A sum of squares for the transverse-field Ising model on an infinite comb

Each site has a spin ½ with Pauli matrices X, Y, Z, and a string is a product of these. H is the sum of h over all shifts of the site numbers by multiples of 2. Enclose the ground-state energy per cell, e₀, for
  (a) h = 3Z₁Z₂ + 3Z₁Z₃ − 2X₁ − 4X₂
  (b) h = −Z₁Z₂ − Z₁Z₃ − X₁ − X₂
  (c) h = 2Z₁Z₂ − Z₁Z₃ − X₁ − 2X₂

Bounds are rounded outwards (lower ones down, upper ones up). Unless stated otherwise, percentages come from the rounded numbers as printed.

(a) Giving each term its own lowest eigenvalue, e₀ ≥ −12. The aim is to write the energy as a constant plus squares A†A, whose means cannot be negative. H is unchanged by shifts. Average the ground state over them, and write ≃ between operators that then have equal means. In A†A, two strings with real coefficients leave a cross term only if they commute, and a relative factor i reverses that. Take
  A₁ = 5 + 4Z₁Z₃ − 8X₃ + 2iZ₃Y₄ + 6iY₃Z₅ + 2Z₁Z₅
    A₁†A₁ = 149 + 40Z₁Z₃ − 80X₃ + 20Z₁Z₅ + 16Z₁X₃Z₅ + 112Z₃Z₅ − 32Y₃Y₄ ≃ 149 + 152Z₁Z₃ − 80X₁ + 20Z₁Z₅ + 16Z₁X₃Z₅ − 32Y₁Y₂
  A₂ = 9 + 6Z₁Z₂ − 8X₂ − iY₁Z₂
    A₂†A₂ = 182 + 108Z₁Z₂ − 144X₂ − 12X₁ + 16Y₁Y₂
  A₃ = 5 + 4Z₁Z₃ − 2X₁ − iY₃Z₅ − Z₁Z₅
    A₃†A₃ = 47 + 40Z₁Z₃ − 20X₁ − 10Z₁Z₅ − 8Z₁X₃Z₅ − 8Z₃Z₅ ≃ 47 + 32Z₁Z₃ − 20X₁ − 10Z₁Z₅ − 8Z₁X₃Z₅
Let W = A₁†A₁ + 2A₂†A₂ + 2A₃†A₃, and compare it with the energy term by term:
operator | coefficient in W | in 72h
Z₁Z₂ | 2·108 = 216 | 216
Z₁Z₃ | 152 + 2·32 = 216 | 216
X₁ | −80 + 2·(−12) + 2·(−20) = −144 | −144
X₂ | 2·(−144) = −288 | −288
Z₁Z₅ | 20 + 2·(−10) = 0 | 0
Z₁X₃Z₅ | 16 + 2·(−8) = 0 | 0
Y₁Y₂ | −32 + 2·16 = 0 | 0
1 | 149 + 2·182 + 2·47 = 607 | 0
So 72h ≃ W − 607. As ⟨W⟩ ≥ 0, e₀ ≥ −607/72 ≥ −8.4306.

For an upper bound, take these blocks side by side (unnormalized, with Z = 1 on ↑), repeated every four sites:
  |↑↑⟩ + |↑↓⟩ + 7|↓↑⟩ + 4|↓↓⟩ on sites 1 and 2, with ⟨X₁⟩ = 22/67, ⟨Z₁⟩ = −63/67, ⟨X₂⟩ = 58/67, ⟨Z₁Z₂⟩ = −33/67
  4|↑↑⟩ + 7|↑↓⟩ + |↓↑⟩ + |↓↓⟩ on sites 3 and 4, with ⟨X₃⟩ = 22/67, ⟨Z₃⟩ = 63/67, ⟨X₄⟩ = 58/67, ⟨Z₃Z₄⟩ = −33/67
A term's mean is the product of its parts' means in the blocks. The terms of h and of its shift by 2 give e₀ ≤ [3·(−33/67) + 3·(−63/67)·(63/67) − 2·(22/67) − 4·(58/67) + 3·(−33/67) + 3·(63/67)·(−63/67) − 2·(22/67) − 4·(58/67)]/2 ≤ −8.2494.

Hence −8.4306 ≤ e₀ ≤ −8.2494, a gap of 2.2% of the trial energy's depth below the spectrum's mean (at 0). A ring of 12 sites gives −8.286 (uncertified). Of the unrounded lower bound's slack in that ring, in shares rounded to add up, the squares in turn hold 62%, 18%, 20%.

(b) Term by term, e₀ ≥ −4. Average as before. Take
  A₁ = 4 − Z₁Z₃ − 2Z₃Z₅ − 4X₃ − 2iZ₁Y₃ − iZ₃Y₄ + Z₁Z₅
    A₁†A₁ = 43 − 28Z₁Z₃ − 18Z₃Z₅ − 28X₃ + 12Z₁Z₅ + 8Y₃Y₄ ≃ 43 − 46Z₁Z₃ − 28X₁ + 12Z₁Z₅ + 8Y₁Y₂
  A₂ = 3 − Z₃Z₅ − 2X₅ − 2Z₁Z₅
    A₂² = 18 − 6Z₃Z₅ − 12X₅ − 12Z₁Z₅ + 4Z₁Z₃ ≃ 18 − 2Z₁Z₃ − 12X₁ − 12Z₁Z₅
  A₃ = 4Z₁ − 6Z₂ − iY₁ + 4iY₂
    A₃†A₃ = 69 − 48Z₁Z₂ − 8X₁ − 48X₂ − 8Y₁Y₂
Let W = A₁†A₁ + A₂² + A₃†A₃:
operator | in W | in 48h
Z₁Z₂ | −48 | −48
Z₁Z₃ | −46 − 2 = −48 | −48
X₁ | −28 − 12 − 8 = −48 | −48
X₂ | −48 | −48
Z₁Z₅ | 12 − 12 = 0 | 0
Y₁Y₂ | 8 − 8 = 0 | 0
1 | 43 + 18 + 69 = 130 | 0
So 48h ≃ W − 130. Thus e₀ ≥ −65/24 ≥ −2.7084.

For an upper bound, take the state, repeated every two sites:
  6|↑↑⟩ + 3|↑↓⟩ + |↓↑⟩ + |↓↓⟩ on sites 1 and 2, with ⟨X₁⟩ = 18/47, ⟨Z₁⟩ = 43/47, ⟨X₂⟩ = 38/47, ⟨Z₁Z₂⟩ = 27/47
This gives ⟨h⟩ = −27/47 − (43/47)·(43/47) − 18/47 − 38/47 = −5750/2209 ≤ −2.6029.

Hence −2.7084 ≤ e₀ ≤ −2.6029, a gap of 4.1% of the trial energy's depth below the spectrum's mean (at 0). A ring of 12 sites gives −2.623. The squares hold 49%, 44%, 7%.

(c) Term by term, e₀ ≥ −6. Average as before. Take
  A₁ = 10 + 6Z₁Z₂ − 7X₂ + 2iY₁Z₃
    A₁†A₁ = 189 + 120Z₁Z₂ − 140X₂ + 24X₁Z₂Z₃
  A₂ = 3 − 2Z₁Z₃ − 2X₁ + iY₁Z₂
    A₂†A₂ = 18 − 12Z₁Z₃ − 12X₁ − 4X₁Z₂Z₃ + 4Z₁Z₂
Let W = A₁†A₁ + 6A₂†A₂:
operator | in W | in 72h
Z₁Z₂ | 120 + 6·4 = 144 | 144
Z₁Z₃ | 6·(−12) = −72 | −72
X₁ | 6·(−12) = −72 | −72
X₂ | −140 | −144
X₁Z₂Z₃ | 24 + 6·(−4) = 0 | 0
1 | 189 + 6·18 = 297 | 0
So 72h ≃ W − 297 − 4X₂. As ⟨W⟩ ≥ 0 and no string's mean exceeds 1 in size, e₀ ≥ (−297 − 4)/72 = −301/72 ≥ −4.1806.

For an upper bound, take the state, repeated every two sites:
  |↑↑⟩ + |↑↓⟩ + 7|↓↑⟩ + 3|↓↓⟩ on sites 1 and 2, with ⟨X₁⟩ = 1/3, ⟨Z₁⟩ = −14/15, ⟨X₂⟩ = 11/15, ⟨Z₁Z₂⟩ = −2/3
This gives ⟨h⟩ = 2·(−2/3) − (−14/15)·(−14/15) − 1/3 − 2·(11/15) = −901/225 ≤ −4.0044.

Hence −4.1806 ≤ e₀ ≤ −4.0044, a gap of 4.4% of the trial energy's depth below the spectrum's mean (at 0). A ring of 12 sites gives −4.014. The squares hold 29%, 63%, and the leftover terms 8%.